Counting the bound states of the well (1 + r²)/(1 + r)⁶

In the continuum in three dimensions, H = −∇² + V(r) (ħ = 1, mass ½), with V(r) = −1500(1 + r²)/(1 + r)⁶. For E = 0, −70 and −200, limit the number N(ℓ) of levels below E with angular momentum ℓ, and the total Σ(2ℓ + 1)N(ℓ).

Limits and their constants are rounded outwards to the digits shown (lower ones down, upper ones up), before being turned into whole counts. The tables' limits and the percentages come from the printed numbers.

In t = ln r, N(ℓ) counts the levels of −d²/dt² − q below −λ², where λ = ℓ + ½ and q = r²(E − V). At E = 0, q = 1500r²(1 + r²)/(1 + r)⁶, which peaks at r ≈ 1.0. As q ≤ 46.88 ≤ 7.5², only ℓ ≤ 6 can count (Hardy). Each nodal interval needs its own share of ∫q₊^p dt, where q₊ = max(q, 0) (Bargmann for p = 1, otherwise Glaser–Martin–Grosse–Thirring):
∫q₊ dt = 150, times 1/2, gives N ≤ 75.00/λ
∫q₊² dt = 387500/77 ≈ 5032.5, times 3/16, gives N ≤ 943.6/λ³
∫q₊⁴ dt ≈ 7993400, times 945/8192, gives N ≤ 922100/λ⁷
∫√q₊ dt ≈ 31.434, times 2/π, gives N ≤ 20.02, as V is monotonic (Calogero–Cohn)
Solvable wells in t, with y ∝ r^b, give both limits. Pöschl and Teller's c + Ay/(1 + y)² has ⌈(√(A + b²/4) − 2√(λ² − c))/b − ½⌉ levels. A negative count means none. Interval arithmetic proves:
(a) Aimed at ℓ = 4, y = r^(3/4) allows q ≥ −44.23 + 364y/(1 + y)², so N ≥ ⌈24.943 − 8√(λ² + 44.23)/3⌉.
(b) Aimed at ℓ = 0, y = r^(5/4) allows q ≥ −1.56 + 192y/(1 + y)², so N ≥ ⌈10.596 − 8√(λ² + 1.56)/5⌉.
(c) Aimed at ℓ = 4, y = r^(5/4) allows q ≤ 1.37 + 196y/(1 + y)², so N ≤ ⌈10.712 − 8√(λ² − 1.37)/5⌉ for λ² > 1.37.
(d) Aimed at ℓ = 0, y = r^(3/2) allows q ≤ 292y/(1 + y)², so N ≤ ⌈10.903 − 4λ/3⌉.
The table has the three integral limits that depend on λ, which are to be rounded down, and the lettered ones, which are to be rounded up. Then come the range that all the limits prove, Calogero and Cohn's included, and the true N from a validated node count.
ℓ | p=1 | p=2 | p=4 | (a) | (b) | (c) | (d) | proved | N
0 | 150 | 7550 | 119000000 | 7.15 | 8.44 | none | 10.24 | 9–11 | 10
1 | 50.0 | 280 | 54000 | 6.76 | 7.47 | 9.22 | 8.91 | 8–9 | 8
2 | 30.0 | 60.4 | 1520 | 5.99 | 6.12 | 7.18 | 7.57 | 7–8 | 7
3 | 21.5 | 22.1 | 144 | 4.90 | 4.65 | 5.44 | 6.24 | 5–6 | 6
4 | 16.7 | 10.4 | 24.7 | 3.52 | 3.12 | 3.76 | 4.91 | 4 | 4
5 | 13.7 | 5.68 | 6.06 | 1.92 | 1.57 | 2.12 | 3.57 | 2–3 | 2
6 | 11.6 | 3.44 | 1.89 | 0.14 | 0.005 | 0.49 | 2.24 | 1 | 1
The total, 182, is bracketed by 9 + 24 + 35 + 35 + 36 + 22 + 13 = 174 and 11 + 27 + 40 + 42 + 36 + 33 + 13 = 202. For ℓ ≤ 6, Bargmann alone allows 1027, and all the integrals 478. Numerically, as λ rises from ½, N drops at λ ≈ 0.50075, 1.34934, 2.13118, 2.86611, 3.56380, 4.22947, 4.86570, 5.47304, 6.04988 and 6.59068. These have Σλ ≈ 37.61995 and Σλ³ ≈ 943.5748, which are 50% and 99.997% of their Lieb–Thirring limits, 75.00 and 943.6.

At E = −70, q = 10r²(−7 + 150/(1 + r)⁶ + 150r²/(1 + r)⁶), which peaks at r ≈ 0.39 and vanishes at 0.814. As q ≤ 25.8 ≤ 5.5², only ℓ ≤ 4 can count. The integrals are about 42.197, 772.73, 366480 and 11.926, so N ≤ 21.10/λ, 144.9/λ³, 42280/λ⁷ and 7.60.
Morse's c + A(2y − y²) has ⌈(√A − √(λ² − c))/|b| − ½⌉ levels.
(a) Aimed at ℓ = 3, y = r/0.39 allows q ≥ −7.21 + 33(2y − y²), so N ≥ ⌈5.244 − √(λ² + 7.21)⌉.
(b) Aimed at ℓ = 0, y = (r/0.44)^(5/4) allows q ≥ −0.58 + 24(2y − y²), so N ≥ ⌈3.419 − 4√(λ² + 0.58)/5⌉.
(c) Aimed at ℓ = 3, y = (r/0.35)^(5/2) allows q ≤ 4.7 + 92y/(1 + y)², so N ≤ ⌈3.370 − 4√(λ² − 4.7)/5⌉ for λ² > 4.7.
(d) Aimed at ℓ = 0, y = (r/0.32)² allows q ≤ 0.07 + 116y/(1 + y)², so N ≤ ⌈4.909 − √(λ² − 0.07)⌉.
ℓ | p=1 | p=2 | p=4 | (a) | (b) | (c) | (d) | proved | N
0 | 42.2 | 1160 | 5420000 | 2.51 | 2.69 | none | 4.49 | 3–5 | 4
1 | 14.1 | 42.94 | 2480 | 2.16 | 2.07 | none | 3.44 | 3–4 | 3
2 | 8.44 | 9.28 | 69.3 | 1.57 | 1.32 | 2.38 | 2.43 | 2–3 | 2
3 | 6.03 | 3.38 | 6.58 | 0.83 | 0.55 | 1.18 | 1.42 | 1–2 | 1
4 | 4.69 | 1.60 | 1.14 | 0.003 | −0.24 | 0.22 | 0.42 | 1 | 1
The total, 39, is bracketed by 3 + 9 + 10 + 7 + 9 = 38 and 5 + 12 + 15 + 14 + 9 = 55.

At E = −200, q = 100r²(−2 + 15/(1 + r)⁶ + 15r²/(1 + r)⁶), which peaks at r ≈ 0.24 and vanishes at 0.441. As q ≤ 13.63 ≤ 4.5², only ℓ ≤ 3 can count. The integrals are about 19.349, 183.62, 23990 and 7.7210, so N ≤ 9.675/λ, 34.43/λ³, 2768/λ⁷ and 4.92.
(a) Aimed at ℓ = 2, y = r/0.24 allows q ≥ −6.8 + 20(2y − y²), so N ≥ ⌈3.972 − √(λ² + 6.8)⌉.
(b) Aimed at ℓ = 0, y = (r/0.26)^(3/2) allows q ≥ −0.1 + 13(2y − y²), so N ≥ ⌈1.903 − 2√(λ² + 0.1)/3⌉.
(c) Aimed at ℓ = 2, y = (r/0.22)³ allows q ≤ 2.82 + 48y/(1 + y)², so N ≤ ⌈1.863 − 2√(λ² − 2.82)/3⌉ for λ² > 2.82.
(d) Aimed at ℓ = 0, y = (r/0.18)^(5/2) allows q ≤ 0.15 + 76y/(1 + y)², so N ≤ ⌈3.023 − 4√(λ² − 0.15)/5⌉.
ℓ | p=1 | p=2 | p=4 | (a) | (b) | (c) | (d) | proved | N
0 | 19.4 | 276 | 355000 | 1.31 | 1.50 | none | 2.78 | 2–3 | 2
1 | 6.45 | 10.3 | 163 | 0.96 | 0.88 | none | 1.87 | 1–2 | 2
2 | 3.87 | 2.21 | 4.54 | 0.35 | 0.22 | 0.63 | 1.05 | 1 | 1
3 | 2.77 | 0.81 | 0.44 | −0.40 | −0.44 | −0.18 | 0.25 | 0 | 0
The total, 13, is bracketed by 2 + 3 + 5 = 10 and 3 + 6 + 5 = 14.